Hydrogen near a hard wall

Let r₁ and r₂ be the distances from z = −0.75 and z = 0.75 on the axis. An electron is kept to z > 0, with ψ = 0 on the boundary and H = −½∇² − 1/r₂, in atomic units. Enclose E, the lowest level with L_z = 0, in the 3D continuum.

Bounds are rounded outwards (lower ones down, upper ones up), as are the least and greatest ratios before they are added. Gaps come from the printed numbers.

Removing the wall gives E ≥ −1/2. Moving it up to the nucleus instead gives E ≤ −1/8.

With ξ, η = (r₁ ± r₂)/1.5 and ψ = f(ξ)g(η), 2r₁r₂(H − ε)ψ/ψ = α(ξ) + β(η), where
  αf = (1 − ξ²)f″ − 2ξf′ − (1.125εξ² + 1.5ξ)f,
  βg = (η² − 1)g″ + 2ηg′ + (1.125εη² − 1.5η)g.
For positive f and g that vanish at the wall, min α + min β ≥ 0 proves E ≥ ε, and max α + max β ≤ 0 proves E ≤ ε, since (H − ε)ψ/ψ then has one sign (Barta). Write ε = −p²/1.125. Put t = (ξ − 1)/(ξ + 1) in f and η = 1 − t in g, with derivatives in t from now on. The form f = e^(−pξ)(ξ + 1)^σ u(t), with σ = 0.75/p − 1, keeps α bounded. When a quotient's numerator and denominator are expanded in t^j(1 − t)^(n − j), it is a weighted mean of the ratios of their coefficients.

At p = 0.522:
  7569αu = −(7569t − 15138t² + 7569t³)u″ − (7569 − 24330.072t + 957t²)u′ − (4695.032604 + 1444t)u,
  u = 15 + t,
  α = (−77994.48906 − 2024.960604t − 2401t²)/[7569(15 + t)],
  with ratios −77994.48906/113535 ≈ −0.6870, −158013.938724/234639 ≈ −0.6734, −82420.449664/121104 ≈ −0.6806.
  βg = −(2t − t²)g″ − (2 − 2t)g′ − (1.772484 − 2.044968t + 0.272484t²)g, and a finite β needs g″(1) = 0,
  g = (1 − t)(69 − 16t + 6t² + 2t⁴ − 2t⁵ + t⁶) = 69 − 85t + 22t² − 6t³ + 2t⁴ − 4t⁵ + 3t⁶ − t⁷,
  β = (47.698604 − 6.537464t + 1.844212t² − 55.370448t³ + 162.820128t⁴ − 160.365096t⁵ + 49.592612t⁶ + 2.589936t⁷ − 0.272484t⁸)/(69 − 16t + 6t² + 2t⁴ − 2t⁵ + t⁶),
  with ratios 47.698604/69 ≈ 0.6913, 375.051368/536 ≈ 0.6997, 1291.642876/1826 ≈ 0.7074, 2489.529904/3564 ≈ 0.6985, 3023.722108/4362 ≈ 0.6932, 2416.40576/3430 ≈ 0.7045, 1217.65096/1693 ≈ 0.7192, 342/480 ≈ 0.7125, 42/60 ≈ 0.7000.
Since −0.687 + 0.691 > 0, E ≥ −0.24221.

At p = 0.516:
  1849αu = −(1849t − 3698t² + 1849t³)u″ − (1849 − 5837.336t + 172t²)u′ − (1211.524656 + 380.25t)u,
  u = 15 + t,
  α = (−20021.86984 − 1077.938656t − 552.25t²)/[1849(15 + t)],
  with ratios −20021.86984/27735 ≈ −0.7219, −41121.678336/57319 ≈ −0.7174, −21652.058496/29584 ≈ −0.7319.
  βg = −(2t − t²)g″ − (2 − 2t)g′ − (1.766256 − 2.032512t + 0.266256t²)g,
  g = (1 − t)(107 − 25t + 10t² + t⁵) = 107 − 132t + 35t² − 10t³ + t⁵ − t⁶,
  β = (75.010608 − 18.364816t + 13.035248t² + 16.98152t³ − 62.66256t⁴ + 40.233744t⁵ + 2.032512t⁶ − 0.266256t⁷)/(107 − 25t + 10t² + t⁵),
  with ratios 75.010608/107 ≈ 0.7010, 506.70944/724 ≈ 0.6999, 1478.06912/2107 ≈ 0.7015, 2432.0568/3420 ≈ 0.7111, 2393.69096/3345 ≈ 0.7156, 1384.238192/1973 ≈ 0.7016, 442.5/651 ≈ 0.6797, 66/93 ≈ 0.7097.
Since −0.717 + 0.716 < 0, E ≤ −0.23667.

Polynomials fitted to flatten α and β do better, and are checked exactly. Numerical solutions guide the fits and each ε. The ranges are taken at ε ≈ E, and gaps are relative to the free level's binding 1/2.
degree | range of α | range of β | lower | upper | relative gap | seconds
2 | 5.0e-4 | 1.8 | −0.37 | −0.08 | 0.58 | 0.1
3 | 5.9e-5 | 0.33 | −0.265 | −0.210 | 0.11 | 0.1
4 | 9.8e-6 | 0.097 | −0.247 | −0.231 | 0.032 | 0.1
6 | 4.2e-7 | 0.0038 | −0.23980 | −0.23919 | 0.0012 | 0.1
8 | 2.5e-8 | 1.5e-4 | −0.239515 | −0.239492 | 4.6e-5 | 0.2
11 | 5.8e-10 | 9.9e-7 | −0.23950392 | −0.23950376 | 3.2e-7 | 0.2
α and β approach the separation constants −0.7008 and 0.7008 (uncertified).

Varying the nucleus's z:
nucleus's z | lower | upper
0.525 | −0.18535 | −0.18534
0.675 | −0.21965 | −0.21964
0.75 | −0.23951 | −0.23950
1.05 | −0.32169 | −0.32168